Two-sided bounds on the ionization energies of methyl isocyanate

Methyl isocyanate, C₂H₃NO, has the SMILES CN=C=O, whose order numbers its heavy atoms. The conformer taken has these (x, y, z) in Å and their images under x → −x: C1 (0, 0.03, 0.91), N2 (0, −0.50, −0.43), C3 (0, −0.12, −1.57), O4 (0, 0.12, −2.73), H on C1 (−0.89, 0.64, 1.10), H on C1 (0, −0.80, 1.62). Ĥ is the Coulomb Hamiltonian of 22 electrons (8 more are frozen) in 13 orbitals: 5a′² 6a′² 7a′² 8a′² 9a′² 1a″² 10a′² 2a″² 11a′² 12a′² 3a″² of Hartree–Fock (RHF) in cc-pVDZ, and the lowest 2 of the 8 virtual combinations closest to the STO-3G space. Its rounded integrals define a finite-basis problem, not the continuum one. Energies are in eV, with totals counted from E(RHF) = −206.806 Eh. The Fock levels are 5a′ −39.21 (65% on O4), 6a′ −34.48 (51% on N2), 7a′ −27.18 (40% on C1), 8a′ −19.99 (39% on O4), 9a′ −18.78 (47% on O4), 1a″ −17.78 (25% on C3), 10a′ −17.69, 2a″ −16.06 (32% on O4), 11a′ −15.82 (32% on O4), 12a′ −11.78 (54% on N2), 3a″ −11.30 (52% on N2), 13a′ 7.20 (55% on C3) and 4a″ 8.51 (56% on C3). Percentages are uncertified weights of orbitals on atoms and, below, of vectors in excitations i → a of the RHF determinant (only the largest are listed).

ψ is the lowest of 1226 ¹A′ states (in Cs). Bound the vertical ionization energies I₁ ≤ I₂ ≤ …, counted within each symmetry, to ²A″ and ²A′ states of C₂H₃NO⁺ in the same orbitals, with trial spaces of up to n + 1 holes and n particles (1h, 2h1p, …) and sharp floors under higher levels. Bounds are rounded outwards. Widths are taken from the printed bounds; other table entries, intermediate steps and diagnostics use unrounded values.

As exceptions, the intervals for I + ε and comparisons between bounds come from the printed numbers. In the tables, the Ritz value θ₁ is an upper bound, and so is rounded up.

A converged Temple bound fixes ψ's energy at −1.8238. Counted from there, Ritz values θ_j are upper bounds on I_j. Let W be the Gram matrix of their residuals, with W₁₁ = σ₁². Let β_m be level m + 1, rounded down after an untimed diagonalization and proved by a Cholesky factorization, so that I_(m+1) ≥ β_m. If θ_m < β_m, the eigenvalues of the m×m matrix θ_j δ_jk − W_jk/√((β_m − θ_j)(β_m − θ_k)) are lower bounds on I₁ to I_m (Lehmann; Temple for m = 1).

²A″ has 6464 states, beginning with 91% 3a″ hole, 68% 2a″ hole, 68% 1a″ hole and 74% 12a′ 3a″ → 13a′, and β₁ = 14.51, β₂ = 16.52 and β₃ = 19.15. The bare 3a″ hole has θ = 11.303 + 1.824, and 36% of its variance is from 2h1p terms; its largest part is 8.0% 12a′ 3a″² → 13a′ 4a″. At 3h2p, θ₁ = 10.643, θ₂ = 14.645, W₁₁ = 5.590, W₂₂ = 6.490 and |W₁₂| = 0.9461. Temple gives I₁ ≥ 10.643 − 5.590/(14.51 − 10.643) ≈ 9.19. For m = 2 the diagonal is 10.643 − 5.590/5.877 = 9.69 and 14.645 − 6.490/1.875 = 11.18, and the coupling 0.9461/√(5.877×1.875) = 0.285, so I₁ ≥ 9.63 and I₂ ≥ 11.23.
space | size | ms | θ₁ | σ₁ | I₁ ≥ (m = 1) | I₁ ≥ (m = 2) | I₁ ≥ (m = 3) | I₂ without β₁ | I₃ without β₂
1h | 3 | 77 | 13.13 | 9.13 | −47.20 | – | – | ≤ 17.89 | ≤ 19.61
2h1p | 124 | 77 | 11.92 | 7.40 | −9.16 | −96.00 | −54.37 | [0.16, 16.03] | [4.55, 18.27]
3h2p | 1084 | 200 | 10.65 | 2.36 | 9.19 | 9.63 | 9.93 | [12.24, 14.65] | [13.61, 16.72]
4h3p | 3779 | 6600 | 10.57 | 1.03 | 10.29 | 10.38 | 10.44 | [14.23, 14.55] | [16.07, 16.55]
At 4h3p, m = 3 is 2.2 times as tight as Temple.

²A′ has 6549 states, beginning with 90% 12a′ hole, 71% 11a′ hole, 69% 10a′ hole and 68% 9a′ hole, and β₁ = 14.40, β₂ = 16.44 and β₃ = 16.74. The bare 12a′ hole has θ = 11.780 + 1.824, and 38% of its variance is from 2h1p terms; its largest part is 7.6% 12a′² 3a″ → 13a′ 4a″. At 3h2p, Temple gives I₁ ≥ 10.994 − 2.412²/(14.40 − 10.994) ≈ 9.28.
space | size | ms | θ₁ | σ₁ | I₁ ≥ (m = 1) | I₁ ≥ (m = 2) | I₁ ≥ (m = 3) | I₂ without β₁ | I₃ without β₂
1h | 8 | 80 | 13.61 | 9.38 | −96.98 | – | – | ≤ 17.65 | ≤ 19.52
2h1p | 129 | 81 | 12.28 | 7.42 | −13.64 | −84.04 | – | [−0.80, 15.89] | ≤ 18.08
3h2p | 1094 | 210 | 11.00 | 2.41 | 9.28 | 9.84 | −64.86 | [11.19, 14.53] | [11.83, 16.63]
4h3p | 3789 | 6900 | 10.92 | 1.05 | 10.59 | 10.71 | 10.71 | [13.75, 14.43] | [13.84, 16.47]
At 4h3p, m = 3 is 1.6 times as tight as Temple. At 3h2p, m = 3 is 44 times looser than Temple.

The best bounds, including those from β, compare with Koopmans' theorem (ε is the Fock level, as rounded) as follows, for the distinct tabulated levels enclosed to within 2 eV:
state | largest part | I | width/I | Koopmans' −ε | I + ε
1 ²A″ | 91% 3a″ hole | [10.44, 10.57] | 1.2% | 11.30 | [−0.86, −0.73]
1 ²A′ | 90% 12a′ hole | [10.71, 10.92] | 1.9% | 11.78 | [−1.07, −0.86]
2 ²A′ | 71% 11a′ hole | [14.40, 14.43] | 0.21% | 15.82 | [−1.42, −1.39]
2 ²A″ | 68% 2a″ hole | [14.51, 14.55] | 0.28% | 16.06 | [−1.55, −1.51]
3 ²A′ | 69% 10a′ hole | [16.44, 16.47] | 0.18% | 17.69 | [−1.25, −1.22]
3 ²A″ | 68% 1a″ hole | [16.52, 16.55] | 0.18% | 17.78 | [−1.26, −1.23]